Ground-state bootstrap of two planar rotors with nematic coupling

The angles φⱼ have period 2π, and nⱼ = −i ∂/∂φⱼ has no cut-off. H = n₁² + n₂² + V, with
  V = −cos φ₂ + 0.25 cos(φ₁ − φ₂) + 2 cos 3φ₁ − 0.5 cos(2φ₁ − 2φ₂).
Bound the ground energy E₀ on both sides.

Bounds, including derived ones, are rounded outwards (lower ones down, upper ones up). Gaps and growth factors come from the printed numbers.

The ground state is invariant under (φ₁, φ₂) → (−φ₁, −φ₂). For an angle θ, write i[H, θ] = 2κm with [θ, m] = i, and V′ = i[m, V]. The stationarity of m sin tθ is the recursion 2κt⟨m cos tθ m⟩ = ⟨V′ sin tθ⟩ − ½κt³⟨cos tθ⟩. For instance, at t = 1:
  θ = 3φ₁: κ = 9, m = (1/3)n₁, V′ = (−sin(φ₁ − φ₂) − 24 sin 3φ₁ + 4 sin(2φ₁ − 2φ₂))/12
    ⟨m cos θ m⟩ = (−24 − 108⟨cos 3φ₁⟩ − ⟨cos(2φ₁ + φ₂)⟩ + 4⟨cos(φ₁ + 2φ₂)⟩ + ⟨cos(4φ₁ − φ₂)⟩ + 24⟨cos 6φ₁⟩ − 4⟨cos(5φ₁ − 2φ₂)⟩)/432
  θ = 2φ₁ − 2φ₂: κ = 8, m = 0.25n₁ − 0.25n₂, V′ = −0.25 sin φ₂ − 0.125 sin(φ₁ − φ₂) − 1.5 sin 3φ₁ + 0.5 sin(2φ₁ − 2φ₂)
    ⟨m cos θ m⟩ = (4 − ⟨cos(φ₁ − φ₂)⟩ + 2⟨cos(2φ₁ − φ₂)⟩ − 12⟨cos(φ₁ + 2φ₂)⟩ − 64⟨cos(2φ₁ − 2φ₂)⟩ − 2⟨cos(2φ₁ − 3φ₂)⟩ + ⟨cos(3φ₁ − 3φ₂)⟩ + 12⟨cos(5φ₁ − 2φ₂)⟩ − 4⟨cos(4φ₁ − 4φ₂)⟩)/256
  θ = φ₁ − φ₂: κ = 2, m = 0.5n₁ − 0.5n₂, V′ = −0.5 sin φ₂ − 0.25 sin(φ₁ − φ₂) − 3 sin 3φ₁ + sin(2φ₁ − 2φ₂)
    ⟨m cos θ m⟩ = (−1 + 2⟨cos φ₁⟩ − 4⟨cos(φ₁ − φ₂)⟩ − 12⟨cos(2φ₁ + φ₂)⟩ − 2⟨cos(φ₁ − 2φ₂)⟩ + ⟨cos(2φ₁ − 2φ₂)⟩ + 12⟨cos(4φ₁ − φ₂)⟩ − 4⟨cos(3φ₁ − 3φ₂)⟩)/32

For a real periodic F, H is the local energy ε = (H exp F)/exp F plus a positive form in the operators ∂ⱼ − ∂ⱼF. Take
  F = 0.66 cos φ₂ − 0.1 cos(φ₁ − φ₂) − 0.19 cos 3φ₁ + 0.03 cos(2φ₁ − 2φ₂)
  ∂₁F = 0.1 sin(φ₁ − φ₂) + 0.57 sin 3φ₁ − 0.06 sin(2φ₁ − 2φ₂)
  ∂₂F = −0.66 sin φ₂ − 0.1 sin(φ₁ − φ₂) + 0.06 sin(2φ₁ − 2φ₂)
  ε = −0.39385 + 0.066 cos φ₁ − 0.34 cos φ₂ + 0.062 cos(φ₁ − φ₂) + 0.2178 cos 2φ₂ + 0.29 cos 3φ₁ − 0.057 cos(2φ₁ + φ₂) − 0.0396 cos(2φ₁ − φ₂) + 0.0342 cos(φ₁ + 2φ₂) − 0.066 cos(φ₁ − 2φ₂) − 0.25 cos(2φ₁ − 2φ₂) + 0.057 cos(4φ₁ − φ₂) + 0.0396 cos(2φ₁ − 3φ₂) + 0.16245 cos 6φ₁ − 0.012 cos(3φ₁ − 3φ₂) − 0.0342 cos(5φ₁ − 2φ₂) + 0.0036 cos(4φ₁ − 4φ₂)
A sum of squares proves ε ≥ −1.1, so E₀ ≥ −1.1.

At level L, an operator O combines products of up to L of V's exponentials, and of up to L − 1 with one nⱼ. Every state has ⟨O†O⟩ ≥ 0, and the ground state is stationary and has ⟨O†[H, O]⟩ ≥ 0 too. The least and greatest ⟨H⟩ that they allow bound E₀, by exactly checked semidefinite duals. The gap is from the lower bound to the best trial energy, relative to the energy gained from V, −E₀ ≈ 0.646.

L | operators | lower, from ⟨O†O⟩ alone | lower | upper | gap | seconds
1 | 11 | −1.128 | −0.846 | none | 0.31 | 0.08
2 | 55 | −0.664 | −0.6490 | 1.067 | 0.0054 | 3

Trial states give E₀ ≤ −0.619 (a product state) and E₀ ≤ −0.6455 (all |nⱼ| ≤ 15). With constraints left out at level 2:

restriction | lower | distance from the best trial energy grows by
⟨O†[H, O]⟩ ≥ 0 only at level 1, stationarity kept | −0.656 | ×3.0
no product of two exponentials | −0.696 | ×14
no new operator uses 2φ₁ − 2φ₂ | −0.662 | ×4.7
no new operator uses φ₁ − φ₂ | −0.669 | ×6.7
no new operator uses φ₂ | −0.711 | ×19

The constraints bound other means too. The last two columns are uncertified.

mean of | certified at level 2, with ⟨H⟩ ≤ the trial energy | an optimum of ⟨O†O⟩ ≥ 0 at level 1 | product state
cos(2φ₁ − 2φ₂) | [0.080, 0.118] | 0.36 | 0.026
cos(φ₁ − φ₂) | [−0.31, −0.17] | −0.46 | −0.16
cos 3φ₁ | [−0.236, −0.210] | −0.37 | −0.22
cos φ₂ | [0.613, 0.661] | 0.71 | 0.64
n₁² | [0.236, 0.315] | 0.37 | 0.25
n₁n₂ | [−0.028, −0.015] | −0.034 | 0 within 10⁻⁴
n₂² | [0.252, 0.301] | 0.25 | 0.26

O = −sin φ₂ + 0.2 sin(φ₁ − φ₂) has zero mean, ⟨O[H, O]⟩ ≤ 0.589 and ⟨O²⟩ ≥ 0.368, so E₁ − E₀ ≤ 1.601 (diagonalization gives 0.800). Second-order perturbation theory gives −0.753, which is provably too low.